Proving the ground-state spin of a seven-site cluster with 13 bonds as the repulsion varies

The seven sites have one orbital each, and the 13 bonds are 1–2, 3–4–5–6–7, 1–3, 1–4, 1–5, 1–6, 1–7, 3–7, 4–6 and 5–7. The Hamiltonian is H = −t Σ hᵢⱼ + U Σ nᵢ↑nᵢ↓, where hᵢⱼ = Σσ (c†ᵢσ cⱼσ + h.c.) hops along a bond. Here t = −1, so energies are in units of |t|.

E(S) is the finite model's lowest energy with six electrons and total spin S. Which spin is lowest at each point of 2 ≤ U ≤ 24?

Lower bounds are rounded down, intervals where the spin is proved are rounded inwards, and those that contain a crossing outwards. Percentages come from the printed intervals.

The one-electron levels are −2.189, −1.695, −1, 0, 0.265, 0.494 and 4.126, so six free electrons close a shell below a gap of 1.000. Values on a grid prove nothing in between, but each E is a minimum of functions linear in U, and so is concave. It therefore lies above the chord through any two lower bounds, between their points, and below the straight line ⟨H(U)⟩ of any one trial state, whose slope is that state's number of doubly occupied sites. The lower bounds below come from verified Cholesky factorizations (the numbers of multiplets are 490 for S = 0, 588 for S = 1 and 140 for S = 2; 1.0 s in all), and the lines from the lowest state at each point, rounded upwards.

U | E(0) ≥ | line above E(0) | E(1) ≥ | line above E(1) | E(2) ≥ | line above E(2) | other spins ≥
2 | −7.2650 | −9.2651 + 1.0002U | −6.8284 | −8.3253 + 0.7486U | −5.6230 | −6.4583 + 0.4177U | −4.1257
4 | −5.7271 | −7.9758 + 0.5623U | −5.7203 | −7.2803 + 0.3901U | −5.0102 | −5.8811 + 0.2178U | −4.1257
4.05 | −5.6992 | −7.9405 + 0.5535U | −5.7010 | −7.2542 + 0.3836U | −4.9994 | −5.8673 + 0.2144U | −4.1257
4.5 | −5.4798 | −7.1659 + 0.3748U | −5.5407 | −7.0264 + 0.3302U | −4.9095 | −5.7475 + 0.1863U | −4.1257
6 | −5.0155 | −6.5418 + 0.2545U | −5.1470 | −6.3884 + 0.207U | −4.6843 | −5.403 + 0.1199U | −4.1257
8 | −4.6517 | −5.7396 + 0.136U | −4.8283 | −5.8046 + 0.1221U | −4.5025 | −5.0257 + 0.0655U | −4.1257
12 | −4.2724 | −5.0628 + 0.0659U | −4.4988 | −5.1633 + 0.0554U | −4.3553 | −4.6119 + 0.0214U | −4.1257
18 | −4.0024 | −4.5548 + 0.0307U | −4.2767 | −4.7217 + 0.0248U | −4.2734 | −4.4309 + 0.0088U | −4.1257
24 | −3.8628 | −4.2858 + 0.0177U | −4.1654 | −4.4993 + 0.014U | −4.2346 | −4.3487 + 0.0048U | −4.1257

The lines above E(1) from U = 12 and 18 meet at U ≈ 14.431, at a height of −4.3638. The nearest rival chord, under E(2), is at −4.3221 there and clears both ends too, so S = 1 on that whole interval. Between U = 2 and 4, the chord under E(1) minus the line −9.2651 + 1.0002U above E(0) goes from 0.4363 to −0.4560, which gives S = 0 from 2 up to 2.977. Between U = 18 and 24, the chord under E(2) minus the line −4.7217 + 0.0248U above E(1) goes from 0.0019 to −0.1081, which gives S = 1 from 18 up to 18.10. Between U = 24 and 18, the chord under E(1) minus the line −4.3487 + 0.0048U above E(2) goes from 0.0681 to −0.0144, which gives S = 2 from 24 down to 19.048. The points were chosen one at a time, each near the middle of a stretch that was still open, skipping any where the two lowest E(S) nearly tie numerically at both ends. Using every interval's chords and the lines from its two ends, they decide this much:

point added | proved | share of the range left open
2 and 24 | S = 0 on (2, 2.49); S = 2 on (23.42, 24) | 95%
12 | S = 0 on (2, 2.56); S = 1 on (11.08, 15.15); S = 2 on (21.04, 24) | 66%
8 | S = 0 on (2, 2.65); S = 1 on (7.44, 15.15); S = 2 on (21.04, 24) | 49%
18 | S = 0 on (2, 2.65); S = 1 on (7.44, 18.1); S = 2 on (18.44, 24) | 23%
4 | S = 0 on (2, 4.01); S = 1 on (6.8, 18.1); S = 2 on (18.44, 24) | 14%
6 | S = 0 on (2, 4.02); S = 1 on (5.13, 18.1); S = 2 on (18.44, 24) | 6.6%
4.5 | S = 0 on (2, 4.03); S = 1 on (4.07, 18.1); S = 2 on (18.44, 24) | 1.7%
4.05 | S = 0 on (2, 4.03); S = 1 on (4.05, 18.1); S = 2 on (18.44, 24) | 1.6%

The singlet and the triplet cross somewhere in 4.03 ≤ U ≤ 4.05. At U = 4.05 their lines' slopes are 0.5535 and 0.3836, so raising U favours the triplet. The triplet and the quintet cross somewhere in 18.10 ≤ U ≤ 18.44. At U = 18 their lines' slopes are 0.0248 and 0.0088, so raising U favours the quintet.